Freezing one spin at a time: a lower bound for an open sawtooth chain of 5 triangles in the Hubbard model

The 11 sites have one orbital each, and the 15 bonds are 1–2–3–4–5–6, 1–7, 2–7, 2–8, 3–8, 3–9, 4–9, 4–10, 5–10, 5–11 and 6–11. The Hamiltonian is H = −t Σ hᵢⱼ + U Σ nᵢ↑nᵢ↓, where hᵢⱼ = Σσ (c†ᵢσ cⱼσ + h.c.) hops along a bond. Here t = −1 and U = 8, so energies are in units of |t|.

We bound E₀, the lowest energy of this finite lattice model with 10 electrons, from below using only 11×11 matrices.

Bounds are rounded outwards (lower ones down, upper ones up), unless marked “about”. Gaps and percentages come from the printed numbers.

The one-electron levels are −1.872, −1.594, −1.370, −1.265, −1 (twice), 0.201, 0.797, 1.631, 2.446 and 3.027, so 10 free electrons leave an open shell, with two in the two orbitals at −1. Minimizing the one-body part and the interaction separately gives about −14.20. From above, the best determinant found, with Sᶻ = 1, gives −4.247 and a Lanczos vector of spin 1 over 213,444 determinants gives E₀ ≤ −5.697, a correlation energy of 1.450.

Every multiplet has a state with five electrons of each spin. Write H = H↑ + H↓, where H↑ has the up spins' one-body terms and half of the interaction. The down electrons don't move in H↑ (a Falicov–Kimball model), so its minimum is found by freezing them on five sites, raising those by 4, and filling the lowest five levels. H↓ has the same minimum. There are 462 patterns, in 126 symmetry classes, and all were bounded in interval arithmetic in <0.01 s. These are the lowest eight and the highest two. A bond is cut if just one of its ends holds a frozen electron.

frozen on | equivalent patterns | bonds cut | moving electrons there | energy ≥
{1, 7, 8, 9, 10} | 2 | 8 | 0.35 | −3.8930
{1, 6, 7, 8, 9} | 4 | 8 | 0.32 | −3.8583
{1, 6, 7, 8, 10} | 4 | 8 | 0.32 | −3.8502
{1, 6, 7, 9, 10} | 4 | 8 | 0.34 | −3.7822
{1, 3, 7, 8, 10} | 2 | 8 | 0.32 | −3.7425
{1, 2, 8, 9, 10} | 4 | 8 | 0.31 | −3.7414
{1, 4, 7, 8, 9} | 2 | 8 | 0.31 | −3.7412
{1, 3, 7, 9, 10} | 2 | 8 | 0.32 | −3.7371
{2, 3, 4, 5, 8} | 2 | 8 | 0.36 | −2.4761
{2, 3, 4, 5, 9} | 1 | 8 | 0.35 | −2.4498

With {1, 7, 8, 9, 10} frozen, the filled levels are −1.807, −1.206, −1, −0.332 and 0.451, and the next is 1.886. Before rounding, the filled levels add up to the table's first energy, so E₀ ≥ 2×(−3.8930) = −7.7860. That closes 75% of the distance from −14.20 to the upper bound and leaves 144% of the correlation energy.

Nothing yet makes the frozen and the moving electrons share one density, as the two spins do at Sᶻ = 0 in any multiplet. Adding Σ wᵢ(nᵢ↑ − nᵢ↓) to H↑ and subtracting it from H↓ leaves H unchanged, and keeps the halves mirror images. A moving electron now pays wᵢ and a frozen one −wᵢ. The table gives mean densities per spin and site for the pattern above, each rounded on its own, and tuned values of w, with w₁ = 0.

equivalent sites | frozen | moving | trial state | w
1, 6, 7, 11 | 1/2 | 0.35 | 0.47 | 0
2, 5 | 0 | 0.78 | 0.46 | 0.12
3, 4 | 0 | 0.88 | 0.44 | 0.1
8, 10 | 1 | 0.09 | 0.45 | −0.02
9 | 1 | 0.11 | 0.44 | −0.02

lowest patterns now | bonds cut | filled levels' sum ≥ | Σw over the pattern | energy ≥
{4, 5, 6, 8, 9} | 8 | −3.4281 | 0.18 | −3.6081
{3, 4, 5, 6, 8} | 8 | −3.3069 | 0.3 | −3.6069
{1, 2, 4, 8, 9} | 8 | −3.4250 | 0.18 | −3.6050
{1, 3, 4, 7, 8} | 8 | −3.4249 | 0.18 | −3.6049
{1, 4, 5, 6, 7} | 8 | −3.3732 | 0.22 | −3.5932
{1, 5, 6, 7, 8} | 8 | −3.4899 | 0.1 | −3.5899

So E₀ ≥ 2×(−3.6081) = −7.2162, and the gap shrinks by 27%, to 105% of the correlation energy. For other U and electron numbers N the same steps give:

U | N | a lowest pattern at w = 0 | bonds cut | E₀ ≥ | with tuned w | E₀ ≤ (determinant)
−4 | 10 | {1, 2, 3, 4, 5} | 10 | −28.071 | −27.525 | −25.742
0.5 | 10 | {1, 7, 8, 9, 10} | 8 | −13.492 | −13.243 | −13.136
2 | 10 | {1, 7, 8, 9, 10} | 8 | −11.676 | −11.044 | −10.046
4 | 10 | {1, 7, 8, 9, 10} | 8 | −9.884 | −9.002 | −6.758
16 | 10 | {1, 6, 7, 8, 11} | 6 | −6.479 | −6.038 | −3.424
8 | 4 | {8, 10} | 4 | −6.858 | −6.328 | −6.101
8 | 6 | {1, 6, 8} | 6 | −9.312 | −8.501 | −8.101
8 | 8 | {1, 6, 7, 11} | 4 | −10.942 | −9.866 | −7.205
8 | 12 | {1, 4, 5, 6, 8, 9} | 10 | 0.428 | 0.549 | 3.300
8 | 14 | {1, 2, 3, 4, 5, 6, 8} | 8 | 12.868 | 13.496 | 16.582
8 | 16 | {1, 2, 3, 4, 5, 6, 7, 11} | 6 | 27.760 | 28.538 | 31.520